Quantum Max Cut on a graph with 8 vertices and 14 edges, with weights

On 8 qubits, hᵢⱼ = (1 − SWAPᵢⱼ)/2 projects on a singlet. Bound the top eigenvalue λ of Σ w hᵢⱼ over the 14 edges:
w = 2 on 3–6, 3–7, 4–5, 6–7, 7–8
w = 1 on 1–2, 1–4, 1–5, 2–3, 2–6, 3–4, 4–8, 5–6, 5–8

Bounds are rounded outwards (lower ones down, upper ones up). Percentages come from the printed bounds, and the share of λ that the matching achieves is rounded down.

Any state's score bounds λ from below. A maximum cut, {1,3,6,8} | {2,4,5,7}, misses 3–6, 4–5, and scores 15/2 as a product state. Singlets on the matching 1–2, 3–6, 4–5, 7–8 leave 1/4 on the other edges, and score 7 + 12/4 = 10.

From above, a star of d edges has Σh ≤ (d+1)/2, so the positive parts of 2⟨h⟩ − 1 form a fractional matching. Its dual, yᵢ + yⱼ ≥ w with y = 2 on {3,7} and 1 on {2,4,5} (0 elsewhere), gives λ ≤ (19 + 7)/2 = 13.

Squares of Hermitian operators are nonnegative, and expand by h² = h and {hᵢⱼ, hᵢₖ} = (hᵢⱼ + hᵢₖ − hⱼₖ)/2. Images are under (3 6)(4 5).
  (8 − 6h₁₂ − 3(h₁₄ + h₁₅))² = 64 − 42h₁₂ − 25.5(h₁₄ + h₁₅) − 9(h₂₄ + h₂₅) − 4.5h₄₅, weight 7
  (6 − 2(h₂₃ + h₃₇) − 3(h₃₄ + h₃₆))² = 36 − 12(h₂₃ + h₃₇) − 16.5(h₃₄ + h₃₆) − 3(h₂₄ + h₂₆ + h₄₇ + h₆₇) − 2h₂₇ − 4.5h₄₆, weight 8, 2 images
  (8 − 2(h₁₄ + h₄₈) − 4h₃₄ − 5h₄₅)² = 64 − 17(h₁₄ + h₄₈) − 30h₃₄ − 35h₄₅ − 4(h₁₃ + h₃₈) − 5(h₁₅ + h₅₈) − 2h₁₈ − 10h₃₅, weight 6, 2 images
  (10 − 4(h₃₇ + h₆₇) − 7h₇₈)² = 100 − 42(h₃₇ + h₆₇) − 63h₇₈ − 8h₃₆ − 14(h₃₈ + h₆₈), weight 10
  (3 − 2(h₂₃ + h₂₆ + h₃₆))² = 9 − 6(h₂₃ + h₂₆ + h₃₆), weight 32
  (3 − 2(h₃₆ + h₃₇ + h₆₇))² = 9 − 6(h₃₆ + h₃₇ + h₆₇), weight 14
  (3 − 2(h₄₅ + h₄₈ + h₅₈))² = 9 − 6(h₄₅ + h₄₈ + h₅₈), weight 30
The weighted sum is ≥ 0, with constant 7×64 + 2×8×36 + 2×6×64 + 10×100 + 32×9 + 14×9 + 30×9 = 3476. Dropping non-edges, each coefficient of −h should reach 312w:
  1–2: 7×42 = 294, short by 18
  1–4, 1–5: 7×25.5 + 6×17 + 6×5 = 310.5, short by 1.5 each
  2–3, 2–6: 8×12 + 8×3 + 32×6 = 312
  3–4, 5–6: 8×16.5 + 6×30 = 312
  3–6: 2×8×16.5 + 10×8 + 32×6 + 14×6 = 620, short by 4
  3–7, 6–7: 8×12 + 8×3 + 10×42 + 14×6 = 624
  4–5: 7×4.5 + 2×6×35 + 30×6 = 631.5
  4–8, 5–8: 6×17 + 6×5 + 30×6 = 312
  7–8: 10×63 = 630
Since h ≤ 1, λ ≤ (3476 + 25)/312 < 11.2212.

Diagonalization certifies 10.47994 ≤ λ ≤ 10.47995. Measured from the lower end, the stars are 24% off and these squares 7.1%. At level k of a hierarchy, a semidefinite program finds the best sum of squares of degree-k polynomials in Paulis or swaps:
  Pauli level 1 (18 moments): λ ≤ 13.8953, 33% off
  swap level 1 (132 moments): λ ≤ 10.5640, 0.80% off
  Pauli level 2 (132 moments): λ ≤ 10.5009, 0.20% off
  swap level 1 plus products of two edges (360 moments, 0.3 s): λ ≤ 10.47995, <0.001% off

Uncertified ⟨h⟩ at swap level 1 (in brackets, the top eigenstate), for one edge of each symmetry class: 0.89 (0.92) on 1–2, 0.39 (0.37) on 1–4, 0.41 (0.36) on 2–3, 0.70 (0.70) on 3–4, 0.59 (0.66) on 3–6, 0.41 (0.37) on 3–7, 0.64 (0.66) on 4–5, 0.39 (0.37) on 4–8, 0.89 (0.91) on 7–8. The relaxation puts 7.521 on the 21 pairs within {1…7}, where a total spin ≥ 1/2 allows (7 − 1)(7 + 3)/8 = 7.5. That constraint alone gives 10.5612, closing 3% of the gap. Summed before rounding, the relaxation puts 4.014 on 1–2, 2–3, 2–6, 3–6, 3–7, 6–7, 7–8 (unweighted), whose top eigenvalue is ≈ 4.000. That constraint alone gives 10.5619, closing 2% of the gap.

Total spin 4 scores 0. For each lower total spin S, the top eigenvalue, and its bound from swap level 1 with ⟨hS²⟩ = S(S+1)⟨h⟩ imposed:
  S = 3, irrep [7,1], dimension 8 − 1 = 7: x/2 ≈ 4.446, where x³ − 16x² + 74x − 96 = 0; bound 4.448
  S = 2, irrep [6,2], dimension 28 − 8 = 20: 7.763; bound 7.826
  S = 1, irrep [5,3], dimension 56 − 28 = 28: 9.522; bound 9.742
  S = 0, irrep [4,4], dimension 70 − 56 = 14: 10.480; bound 10.541
Only S = 0 has a bound reaching λ.

By the printed squares alone, the matching achieves 10/11.2212 ≥ 89.1% of λ.